Testing 14 moments of four fermion modes

The c are fermion operators, and n = c†c. Does any state have these means?
  (a) ⟨n₁⟩ = 0.1, ⟨n₂⟩ = 0.8, ⟨n₃⟩ = 0.5, ⟨n₁n₂⟩ = 0.1, ⟨n₁n₃⟩ = 0, ⟨n₁n₄⟩ = 0.1, ⟨n₂n₃⟩ = 0.1, ⟨n₃n₄⟩ = 0.3, ⟨c†₁c₂⟩ = 0.2, ⟨c†₁c₃⟩ = −0.2, ⟨c†₂c₃⟩ = −0.3, ⟨n₁c†₂c₃⟩ = −0.3, ⟨n₂c†₁c₃⟩ = 0, ⟨c†₁c†₂c₄c₃⟩ = 0
  (b) ⟨n₁⟩ = 0.8, ⟨n₂⟩ = 0.04, ⟨n₃⟩ = 0.32, ⟨n₁n₂⟩ = 0, ⟨n₁n₃⟩ = 0.16, ⟨n₁n₄⟩ = 0.64, ⟨n₂n₃⟩ = 0, ⟨n₃n₄⟩ = 0.16, ⟨c†₁c₂⟩ = 0.16, ⟨c†₁c₃⟩ = 0.32, ⟨c†₂c₃⟩ = 0.08, ⟨n₁c†₂c₃⟩ = 0, ⟨n₂c†₁c₃⟩ = 0, ⟨c†₁c†₂c₄c₃⟩ = −0.2
  (c) ⟨n₁⟩ = 0.4, ⟨n₂⟩ = 0.54, ⟨n₃⟩ = 0.52, ⟨n₁n₂⟩ = 0.24, ⟨n₁n₃⟩ = 0.16, ⟨n₁n₄⟩ = 0, ⟨n₂n₃⟩ = 0.36, ⟨n₃n₄⟩ = 0.1, ⟨c†₁c₂⟩ = −0.44, ⟨c†₁c₃⟩ = −0.08, ⟨c†₂c₃⟩ = 0.18, ⟨n₁c†₂c₃⟩ = −0.02, ⟨n₂c†₁c₃⟩ = −0.08, ⟨c†₁c†₂c₄c₃⟩ = −0.1
  (d) ⟨n₁⟩ = 0.45, ⟨n₂⟩ = 0.3, ⟨n₃⟩ = 0.7, ⟨n₁n₂⟩ = 0.2, ⟨n₁n₃⟩ = 0.4, ⟨n₁n₄⟩ = 0.25, ⟨n₂n₃⟩ = 0.05, ⟨n₃n₄⟩ = 0.45, ⟨c†₁c₂⟩ = −0.15, ⟨c†₁c₃⟩ = −0.25, ⟨c†₂c₃⟩ = −0.25, ⟨n₁c†₂c₃⟩ = −0.2, ⟨n₂c†₁c₃⟩ = −0.1, ⟨c†₁c†₂c₄c₃⟩ = 0.3

(a) For A = x₁·n₁c₂ + x₂·c†₁c₄c₃ + x₃·n₂c₁ + x₄·c†₃c₂c₁ with real x, every state has ⟨A†A + AA†⟩ = xᵀMx ≥ 0 (the T2 condition). Here Mᵢⱼ is the real part of ⟨Oᵢ†Oⱼ + OⱼOᵢ†⟩, for the operators O in A. The given means are real, so the adjoint of each operator has the same mean:
  M₁₁ = ⟨n₁⟩; M₁₂ = −⟨c†₁c†₂c₄c₃⟩; M₁₃ = −⟨c†₁c₂⟩; M₁₄ = −⟨c†₁c₃⟩ + ⟨n₂c†₁c₃⟩
  M₂₂ = ⟨n₁⟩ − ⟨n₁n₃⟩ − ⟨n₁n₄⟩ + ⟨n₃n₄⟩; M₂₃ = 0; M₂₄ = 0
  M₃₃ = ⟨n₂⟩; M₃₄ = ⟨c†₂c₃⟩ − ⟨n₁c†₂c₃⟩
  M₄₄ = ⟨n₃⟩ + ⟨n₁n₂⟩ − ⟨n₁n₃⟩ − ⟨n₂n₃⟩
With the given numbers, M = [[0.1, 0, −0.2, 0.2], [0, 0.3, 0, 0], [−0.2, 0, 0.8, 0], [0.2, 0, 0, 0.5]]. No principal 2 × 2 minor is negative. Completing squares,
  10xᵀMx = 3x₂² + (1/2)(−x₁ + 4x₃)² + (1/2)(x₁ + 4x₄)² − 3x₄².

The squared forms are independent, so a negative coefficient makes xᵀMx negative for some x, and no state has these means. For example, A = 3n₁c₂ + n₂c₁ − c†₃c₂c₁ demands 9⟨n₁⟩ + ⟨n₂⟩ + ⟨n₃⟩ − 6⟨c†₁c₂⟩ + 6⟨c†₁c₃⟩ − 2⟨c†₂c₃⟩ + ⟨n₁n₂⟩ − ⟨n₁n₃⟩ − ⟨n₂n₃⟩ + 2⟨n₁c†₂c₃⟩ − 6⟨n₂c†₁c₃⟩ ≥ 0, but 9·0.1 + 0.8 + 0.5 − 6·0.2 + 6·(−0.2) − 2·(−0.3) + 0.1 − 0.1 + 2·(−0.3) = −0.2.

(b) With the given numbers, M = [[0.8, 0.2, −0.16, −0.32], [0.2, 0.16, 0, 0], [−0.16, 0, 0.04, 0.08], [−0.32, 0, 0.08, 0.16]]. Completing squares,
  25xᵀMx = (1/4)(5x₁ + 4x₂)² + (−4x₁ + x₃ + 2x₄)² − (9/4)x₁².

No state has these means: A = n₁c₂ + n₂c₁ − c†₁c₄c₃ + 2c†₃c₂c₁ demands 2⟨n₁⟩ + ⟨n₂⟩ + 4⟨n₃⟩ − 2⟨c†₁c₂⟩ − 4⟨c†₁c₃⟩ + 4⟨c†₂c₃⟩ + 4⟨n₁n₂⟩ − 5⟨n₁n₃⟩ − ⟨n₁n₄⟩ − 4⟨n₂n₃⟩ + ⟨n₃n₄⟩ − 4⟨n₁c†₂c₃⟩ + 4⟨n₂c†₁c₃⟩ + 2⟨c†₁c†₂c₄c₃⟩ ≥ 0, but 2·0.8 + 0.04 + 4·0.32 − 2·0.16 − 4·0.32 + 4·0.08 − 5·0.16 − 0.64 + 0.16 + 2·(−0.2) = −0.04.

(c) With the given numbers, M = [[0.4, 0.1, 0.44, 0], [0.1, 0.34, 0, 0], [0.44, 0, 0.54, 0.2], [0, 0, 0.2, 0.24]]. Completing squares,
  50xᵀMx = (1/3)(5x₃ + 6x₄)² + (1/17)(5x₁ + 17x₂)² + (1/42)(33x₁ + 28x₃)² − (1761/238)x₁².

No state has these means: A = n₁c₂ − n₂c₁ + c†₃c₂c₁ demands ⟨n₁⟩ + ⟨n₂⟩ + ⟨n₃⟩ + 2⟨c†₁c₂⟩ − 2⟨c†₁c₃⟩ − 2⟨c†₂c₃⟩ + ⟨n₁n₂⟩ − ⟨n₁n₃⟩ − ⟨n₂n₃⟩ + 2⟨n₁c†₂c₃⟩ + 2⟨n₂c†₁c₃⟩ ≥ 0, but 0.4 + 0.54 + 0.52 + 2·(−0.44) − 2·(−0.08) − 2·0.18 + 0.24 − 0.16 − 0.36 + 2·(−0.02) + 2·(−0.08) = −0.1.

(d) With the given numbers, M = [[0.45, −0.3, 0.15, 0.15], [−0.3, 0.25, 0, 0], [0.15, 0, 0.3, −0.05], [0.15, 0, −0.05, 0.45]]. Completing squares,
  20xᵀMx = (1/5)(−6x₁ + 5x₂)² + (1/5)(3x₁ + 5x₃ + 5x₄)² + (x₃ − 6x₄)² − 32x₄².

No state has these means: A = 2n₁c₂ − n₂c₁ + 2c†₁c₄c₃ − c†₃c₂c₁ demands 8⟨n₁⟩ + ⟨n₂⟩ + ⟨n₃⟩ + 4⟨c†₁c₂⟩ + 4⟨c†₁c₃⟩ + 2⟨c†₂c₃⟩ + ⟨n₁n₂⟩ − 5⟨n₁n₃⟩ − 4⟨n₁n₄⟩ − ⟨n₂n₃⟩ + 4⟨n₃n₄⟩ − 2⟨n₁c†₂c₃⟩ − 4⟨n₂c†₁c₃⟩ − 8⟨c†₁c†₂c₄c₃⟩ ≥ 0, but 8·0.45 + 0.3 + 0.7 + 4·(−0.15) + 4·(−0.25) + 2·(−0.25) + 0.2 − 5·0.4 − 4·0.25 − 0.05 + 4·0.45 − 2·(−0.2) − 4·(−0.1) − 8·0.3 = −0.15.